Anticommutators of three-fermion operators for the Hubbard model on an infinite decorated chain of four sites per cell

The number of electrons is free. h is the hopping below for each spin, plus U(n↑ − ½)(n↓ − ½) on each site of one cell. H is the sum of h over all shifts of the site numbers by multiples of 4. Enclose the ground-state energy per cell, e₀, for
  (a) the hopping (−c₁†c₃ − 2c₁†c₄ − c₂†c₃ − c₃†c₅ − c₃†c₈ + h.c.), with U = 8, 8, 32, 32 site by site
  (b) the hopping (−4c₁†c₃ − 4c₁†c₄ − 4c₂†c₃ − 4c₃†c₅ − 4c₃†c₈ + h.c.), with U = 24
  (c) the hopping (−3c₁†c₃ − 4c₁†c₄ − 3c₂†c₃ − 3c₃†c₅ − 4c₃†c₈ + h.c.), with U = 8
  (d) the hopping (−3c₁†c₃ − 4c₁†c₄ − 3c₂†c₃ − 2c₃†c₅ − 2c₃†c₈ + h.c.), with U = 32, 24, 24, 32 site by site

Bounds are rounded outwards (lower ones down, upper ones up). Percentages come from the rounded numbers as printed.

(a) For the annihilator χ of one site and spin, let ζ = 2n − 1 for the opposite spin there. Let η be (U/8)ζχ plus each neighbour's annihilator times a share of that bond's hopping. Then η†η + ηη† is the number r², the sum of the squared coefficients. With A = rχ + η and B = rχ − η, A†A + BB† = 2r(r + K), where K is the site's shares of the bonds plus half its interaction. So K ≥ −r. Take, for one translate of each site,
  at c₅, η = ζc₅ − (1/2)c₈, r² = 1 + 1/4 = 5/4
  at c₂, η = ζc₂, r² = 1
  at c₃, η = 4ζc₃ − c₁ − c₂ − c₅ − (1/2)c₈, r² = 16 + 1 + 1 + 1 + 1/4 = 77/4
  at c₈, η = 4ζc₈ − (1/2)c₃ − (3/2)c₅, r² = 16 + 1/4 + 9/4 = 37/2
Each bond's two shares add up to its hopping, so H is the sum of the K over sites and spins, and e₀ ≥ −2(√5/2 + 1 + √77/2 + √74/2) = −2 − √5 − √74 − √77 ≥ −21.6134.

For an upper bound, use a product of dimers, between which hopping has mean 0. A dimer with hopping t and repulsions U and U′ has the ground-state energy −√(4t² + (U + U′)²/16), and a lone electron has −U/4. Take the dimers 1–4 and 2–3 in every cell. Then e₀ ≤ −√(16 + 100) − √(4 + 100) = −2√26 − 2√29 ≤ −20.9683.

Hence −21.6134 ≤ e₀ ≤ −20.9683, a gap of 67% of the trial energy's depth below the level of separate atoms (at −20).

(b) Take, for one translate of each site,
  at c₅, η = 3ζc₅ − 2c₃ − 2c₇ − 2c₈, r² = 9 + 4 + 4 + 4 = 21
  at c₂, η = 3ζc₂ − (3/2)c₃, r² = 9 + 9/4 = 45/4
  at c₃, η = 3ζc₃ − 2c₁ − (5/2)c₂ − 2c₅ − (5/2)c₈, r² = 9 + 4 + 25/4 + 4 + 25/4 = 59/2
  at c₈, η = 3ζc₈ − (3/2)c₃ − 2c₅, r² = 9 + 9/4 + 4 = 61/4
So e₀ ≥ −2(√21 + 3√5/2 + √118/2 + √61/2) = −3√5 − 2√21 − √61 − √118 ≥ −34.5464.

Take the dimers 1–4 and 2–3 in every cell. Then e₀ ≤ −√(64 + 144) − √(64 + 144) = −8√13 ≤ −28.8444.

Hence −34.5464 ≤ e₀ ≤ −28.8444, a gap of 118% of the trial energy's depth below the level of separate atoms (at −24).

(c) Take, for one translate of each site,
  at c₅, η = ζc₅ − c₃ − c₇ − 2c₈, r² = 1 + 1 + 1 + 4 = 7
  at c₂, η = ζc₂ − (1/2)c₃, r² = 1 + 1/4 = 5/4
  at c₃, η = ζc₃ − 2c₁ − (5/2)c₂ − 2c₅ − (5/2)c₈, r² = 1 + 4 + 25/4 + 4 + 25/4 = 43/2
  at c₈, η = ζc₈ − (3/2)c₃ − 2c₅, r² = 1 + 9/4 + 4 = 29/4
So e₀ ≥ −2(√7 + √5/2 + √86/2 + √29/2) = −√5 − 2√7 − √29 − √86 ≥ −22.1864.

Take the dimers 1–4 and 2–3 in every cell. Then e₀ ≤ −√(64 + 16) − √(36 + 16) = −4√5 − 2√13 ≤ −16.1553.

Hence −22.1864 ≤ e₀ ≤ −16.1553, a gap of 74% of the trial energy's depth below the level of separate atoms (at −8).

(d) Take, for one translate of each site,
  at c₅, η = 4ζc₅ − c₃ − (3/2)c₇ − 2c₈, r² = 16 + 1 + 9/4 + 4 = 93/4
  at c₂, η = 3ζc₂ − (3/2)c₃, r² = 9 + 9/4 = 45/4
  at c₃, η = 3ζc₃ − (3/2)c₁ − (3/2)c₂ − c₅ − c₈, r² = 9 + 9/4 + 9/4 + 1 + 1 = 31/2
  at c₈, η = 4ζc₈ − c₃ − 2c₅, r² = 16 + 1 + 4 = 21
So e₀ ≥ −2(√93/2 + 3√5/2 + √62/2 + √21) = −3√5 − 2√21 − √62 − √93 ≥ −33.3911.

Take the dimers 1–4 and 2–3 in every cell. Then e₀ ≤ −√(64 + 256) − √(36 + 144) = −14√5 ≤ −31.3049.

Hence −33.3911 ≤ e₀ ≤ −31.3049, a gap of 63% of the trial energy's depth below the level of separate atoms (at −28).